Rydberg blockade on a 10-site patch of the maple-leaf lattice, at detuning Δ = 4

10 atoms sit on a triangular grid of spacing 1 (dots are empty):
   .   1   2
 3   4   5   .
   6   7   .
 .   8   9  10
A radius of 1.3 blockades 16 pairs: 1–2, 1–4, 1–5, 2–5, 3–4, 3–6, 4–5, 4–6, 4–7, 5–7, 6–7, 6–8, 7–8, 7–9, 8–9, 9–10. No such pair may be doubly excited. In units of half the Rabi frequency, H = −Σ σˣᵢ − Δk on the allowed configurations, where k counts excited atoms and Δ = 4. Bound the lowest energy E₀.

Bounds, including those on Hψ/ψ, ⟨k⟩ and the cliques' levels, are rounded outwards (lower ones down, upper ones up). Widths come from the printed bounds.

Keeping the blockade only inside the cliques {1,2,5}, {3,4,6}, {7,8,9}, {10} enlarges the space, which can only lower the energy. Each clique is then a superatom whose drive grows as √size, with lowest level −(4 + √(16 + 4×3))/2 > −4.646 and −(4 + √(16 + 4×1))/2 > −4.237, so E₀ ≥ −3×4.646 − 4.237 = −18.175.

Off-diagonal elements are ≤ 0, so E₀ ≥ min Hψ/ψ for any ψ > 0 (Barta). The N(k) configurations with k excitations leave at most F(k) atoms free to be excited. Take ψ = 1.55ᵏ. Then Hψ/ψ (last column) is lowest for an excited set that leaves the most free:
k | N | such a set | its free atoms | F | −k/1.55 − 4k − 1.55F ≥
0 | 1 | {} | {1…10} | 10 | −15.5
1 | 10 | {10} | {1…8} | 8 | −17.05
2 | 29 | {2,10} | {3,4,6,7,8} | 5 | −17.05
3 | 28 | {3,8,10} | {1,2,5} | 3 | −18.59
4 | 6 | {1,3,7,10} | {} | 0 | −18.59
So this ψ gives E₀ ≥ −18.59. From above, ψ = 4.3ᵏ weights the rows by N×18.49ᵏ ≈ 1, 185, 9915, 176,998, 701,292. The unrounded weights give ⟨k⟩ ≥ 3.777, so E₀ ≤ −(4 + 2/4.3)⟨k⟩ ≤ −16.86.

Now let ψ be any function of k. Barta gives E₀ ≥ −18.47 if every ratio r(k) = ψ(k+1)/ψ(k) has F(k)r(k) ≤ 18.47 − 4k − k/r(k−1). Rounding each down:
  r(0) = 18.47/10 → 1.847
  r(1) = (18.47 − 4 − 1/1.847)/8 → 1.741
  r(2) = (18.47 − 8 − 2/1.741)/5 → 1.864
  r(3) = (18.47 − 12 − 3/1.864)/3 → 1.62
and finally 18.47 − 16 − 4/1.62 ≈ 0.00086 ≥ 0. This is a tridiagonal eigenproblem with squared off-diagonals (k+1)F(k) = 10, 16, 15, 12. Rayleigh's upper bound replaces F(k) by its mean (k+1)N(k+1)/N(k), giving 10, 2²×29/10 ≈ 11.6, 3²×28/29 ≈ 8.69, 4²×6/28 ≈ 3.43.

Or each excited atom brings its own factor:
atoms | neighbours | factor | true occupation ≈
10 | 10: {9} | 3.82 | 0.95
2 | 2: {1,5} | 1.67 | 0.44
3 | 3: {4,6} | 2.4 | 0.88
1 | 1: {2,4,5} | 1.67 | 0.31
8 | 8: {6,7,9} | 2.4 | 0.70
9 | 9: {7,8,10} | 0.44 | 0.0002
5 | 5: {1,2,4,7} | 1.38 | 0.14
6 | 6: {3,4,7,8} | 0.35 | 0.0003
4 | 4: {1,3,5,6,7} | 1.84 | 0.05
7 | 7: {4,5,6,8,9} | 1.84 | 0.21
Of the 74 configurations, none is worse than the first of these three:
  {5,6,9} excited, none free: −12 − 1/1.38 − 1/0.35 − 1/0.44 ≥ −17.855
  {6,9} excited, {1,2,5} free: −8 − 1/0.35 − 1/0.44 − 2×1.67 − 1.38 ≥ −17.850
  {2,4,8,10} excited, none free: −16 − 1/1.67 − 1/1.84 − 1/2.4 − 1/3.82 ≥ −17.821
So E₀ ≥ −17.855, against −18.59 with one factor.

Barta's and Rayleigh's bounds, each optimized separately, with parameters counted after symmetry and widths relative to the 1.4988 that driving provably gains below −16:
  ψ(k), from the two tridiagonal eigenvalues (4 parameters): [−18.4693, −16.9002], 105%
  a factor per excited atom (10 parameters): [−17.8199, −17.4747], 23%
  × a function of k (13 parameters): [−17.7522, −17.4751], 18%
  × a factor per free atom (20 parameters): [−17.5352, −17.4978], 2.5%
  × pair factors at distance 2 in the blockade graph (31 parameters, 0.1 s): [−17.5279, −17.4980], 2.0%
  eigenvector (all 74 configurations): [−17.4989, −17.4988]

Eigenvectors also give E₀ ≥ −16.5816 at Δ = 3.75 and −18.424 at 4.25. By concavity in Δ, the ground state's ⟨k⟩ lies between 4(17.4988 − 16.5816) = 3.6688 and 4(18.424 − 17.4988) = 3.7008. So a measurement finds one of the 6 maximum independent sets with probability ≥ ⟨k⟩ − 3 ≥ 0.6688 (numerically 0.72).